Quantum free energy of a fourfold warped Mexican hat at T = 1/2

With ħ and Boltzmann's constant 1, H = (p_x² + p_y²)/2 + V on the whole plane, and V = −2x² − 2y² + (1/4)(x² + y²)² + (1/2)x²y². Bound F = −T ln Z, where Z = tr e^(−H/T).

Bounds are rounded outwards (lower ones down, upper ones up), and the gaps between them come from the printed numbers, unless stated otherwise.

Expanded, V = (1/4)x⁴ + x²y² + (1/4)y⁴ − 2x² − 2y².

Take a Gaussian state centred at (14/15, 14/15) with covariances [8/15, −3/10; −3/10, 8/15] in position and [7/8, 1/4; 1/4, 7/8] in momentum. By Wick, ⟨x⁴⟩ ≈ 4.3997, ⟨x²y²⟩ ≈ 1.10713, ⟨y⁴⟩ ≈ 4.3997, ⟨x²⟩ ≈ 1.404444 and ⟨y²⟩ ≈ 1.404444, so ⟨H⟩ ≈ 0.87500 + 1.09993 + 1.10713 + 1.09993 − 2.80889 − 2.80889 ≈ −1.4358. The covariances' product has eigenvalues (n + ½)² = 21/80, 25/48, and those Bose occupations give the entropy S = Σ[(n + 1)ln(n + 1) − n ln n] ≈ 0.6453. Any state has ⟨H⟩ − TS ≥ F (Gibbs–Bogoliubov), so F ≤ −1.7584.

Oscillator states |n,m⟩ of frequencies 5/6 and 5/6 have ⟨H⟩ = (27/50)n² + (36/25)nm + (27/50)m² − (217/300)n − (217/300)m − 13/12, whose lowest values are −1.267, −1.267, −1.083, −0.370, −0.370, −0.010. By Peierls's inequality their Boltzmann factors sum to at most Z, so all those with n, m ≤ 17 together give F ≤ −1.8347.

From below, V = (1/8)x² + (1/8)y² − 289/64 + P with P = (1/4)(x² + y² − 17/4)² + (1/2)(xy)² ≥ 0. Dropping P lowers every level, and leaves a harmonic well with floor −289/64 and ω² = 1/4, 1/4. The floor plus Σ T ln(2 sinh(ω/2T)), about −4.51563 + 0.02066 + 0.02066, gives F ≥ −4.4744.

Golden–Thompson, tr e^(A+B) ≤ tr e^A e^B, puts F above its classical value: Z ≤ (T/2π) ∫e^(−V/T). The first factor is 0.07958, and interval arithmetic puts the integral at most 7890.32, so F ≥ −3.2212.

Jensen's inequality for paths about their centroid (Feynman–Hibbs) smears V with variance 1/(12T) = 1/6 into (1/4)x⁴ + x²y² + (1/4)y⁴ − (19/12)x² − (19/12)y² − 43/72. The same formula then bounds Z from below, with an integral of at least 1735.3, so F ≤ −2.4639.

Another split, picked for its gap in a larger basis, is V = (3/2)x² + (3/2)y² − 49/4 + P with P = (1/4)(x² + y² − 7)² + (1/2)(xy)². Now keep P, and let Π project on the harmonic well's states of few quanta. The levels of ΠHΠ bound F from above. Replacing P by the smaller PΠ(ΠPΠ)⁻¹ΠP (Bazley–Fox) bounds it from below, and changes only finitely many harmonic levels, so the rest sum exactly. Gaps are relative to the estimated mean energy above V's minimum, Δ ≈ 2.19.
quanta | states | F ≥ | F ≤ | gap/Δ | time
1 | 3 | −7.671 | −0.548 | 325% | <0.01 s
2 | 6 | −6.186 | −1.464 | 216% | <0.01 s
4 | 15 | −3.492 | −2.298 | 55% | <0.01 s
6 | 28 | −2.630 | −2.545 | 3.9% | <0.01 s
8 | 45 | −2.597 | −2.577 | 0.91% | 0.01 s
12 | 91 | −2.58926 | −2.58858 | 0.031% | 0.03 s
16 | 153 | −2.589056 | −2.589027 | 0.0013% | 0.05 s
22 | 276 | −2.5890473 | −2.5890469 | 1.8×10⁻⁵% | 0.2 s
With 28 states the first levels lie in [−2.09, −2.05], [−1.91, −1.79], [−1.91, −1.79], [−1.60, −1.53], [−0.80, −0.67], [−0.44, −0.11]. With the first split, 45 states would leave an unrounded gap of 29% of Δ. That split's harmonic bound beats the first row's lower bound.

These are the bounds on F over a range of temperatures, with each simple method's parameters chosen anew.
T | harmonic: F ≥ | classical: F ≥ | 276 states | Gaussian: F ≤ | Peierls: F ≤ | Hibbs: F ≤
1 | −5.715 | −3.874 | [−3.521, −3.520] | −2.409 | −2.755 | −3.493
1/2 | −4.475 | −3.222 | [−2.590, −2.589] | −1.758 | −1.834 | −2.463
1/4 | −4.038 | −3.241 | [−2.243, −2.242] | −1.647 | −1.762 | −1.825
1/8 | −3.906 | −3.442 | [−2.112, −2.111] | −1.760 | −1.762 | −1.301